Ground state of 11 particles with the Riesz repulsion 1/r² in a 2D harmonic trap

11 identical classical particles move in 2 dimensions, each with the energy U = ρ²/2 at distance ρ from the centre. Each of the 55 pairs adds v = 1/r², with r the straight-line distance. Enclose the lowest energy E₀ over all configurations.

Bounds, including the cost of any other n, are rounded outwards (lower ones down, upper ones up). Gaps come from the printed bounds.

The tangent in r² at r = 2.17 gives v ≥ 0.42472 − 0.045099r² (rounded outwards). As Σ_pairs r² ≤ 11 Σρ², each particle is left with U − 0.496089ρ² ≥ 0, and E₀ ≥ 23.35. A regular 11-gon at ρ = 1.78 has the distances 1.003, 1.925, 2.69, 3.238, 3.524. Unrounded, they give v = 0.994, 0.270, 0.138, 0.0954, 0.0805, with U = 1.5842, so E₀ ≤ 34.79.

The best of 600 numerical descents (one mirror line), with its particles grouped by ρ, and with distances and energies from the unrounded positions:
particles | ρ | azimuths φ (°) | nearest r | ΣU | Σv within
3 | 0.731 | 67 188 306 | 1.26 to 1.27 | 0.8025 | 1.8697
8 | 1.76 to 2.02 | 0 44 90 134 179 225 269 315 | 1.3 to 1.4 | 14.5177 | 5.7767
Pairs between rows add 7.6738. The total, verified and rounded up, gives E₀ ≤ 30.6404.

Let K(x, x′) = Σ_m K_m(ρ, ρ′) cos m(φ − φ′). If each K_m is a positive semidefinite form in a few functions of ρ, then Σ_ij K, with i = j included, is a sum of squares. Subtracting it and sharing the one-body terms among the pairs gives E₀ ≥ 55 min [v − 2K(x, x′) + W(x) + W(x′)] with W = [U − K(x, x)]/10. With functions adapted to the trial configuration above, a semidefinite program picks K at sampled positions, and the minimum is then bounded rigorously on small cells, and far out by the growth of U. Its dual, the relaxed optimum, is a pair distribution that no configuration need have. The table gives its (uncertified) particle count and mean ρ in zones cut midway between the rows above. Gaps are relative to 11a|v′(a)| = 12.6, with a = 1.32 the median nearest distance.
functions for m = 0, 1, … | relaxed optimum | lower bound | gap | seconds
3 1 1 | 6.2 at 0.95, 4.8 at 1.92 | 25.56 | 40% | 4.0
4 2 1 1 1 | 0.31 at 0.78, 10.69 at 1.49 | 28.14 | 20% | 5.7
5 3 3 2 2 1 1 | 3.28 at 0.8, 7.72 at 1.9 | 30.470 | 1.4% | 5.4
6 5 4 4 3 3 2 2 1 1 1 | 3 at 0.73, 8 at 1.9 | 30.6259 | 0.12% | 8.0
8 6 6 5 5 5 4 4 3 3 2 2 2 1 1 1 | 2.99 at 0.73, 8.01 at 1.9 | 30.6319 | 0.067% | 12

A harmonic costs nothing on a thin ring where its own sum vanishes. On the trial's largest row, the unrounded angles give Σ_ij cos m(φ − φ′) = 0.0003, 0.0006, 0.04, 0.0003, 0.1, 0.005, 0.02, 63.43, 0.03, 0.02, 0.5, 0.002, 0.63, 0.02 for m = 1 to 14. Of the best kernel's gap of 0.0085 (with shares from unrounded values), 15% is the trial's Σ_ij K, led by m = 2 (5%) and m = 3 (3%). Passing from sampled positions to whole cells loses 59%, and the rest is pairs above the minimum.

The number n of particles with ρ < 1.25 is 3 in the trial and 2.99 in the best kernel's relaxed optimum. Once n is fixed, pairs with two, one or no particles there can have separate minima. For n = 3 a new kernel gives 3 × 0.5617784 + 24 × 0.5573166 + 28 × 0.5558014 ≥ 30.6233. One more kernel is made for n = 0 to 2 together and one for n = 4 to 11 together (32 s in all), and each n takes the best bound from any kernel, the earlier ones included:
n | E, at least
0 | 31.0918
1 | 30.9597
2 | 30.7852
3 | 30.6319
4 | 30.7427
5 | 30.8936
6 to 11 | 31.0436
Every ground state thus has n = 3, and any other n costs at least 0.1 more. In all, 30.6319 ≤ E₀ ≤ 30.6404, a gap of 0.067% against the tangent's 58%.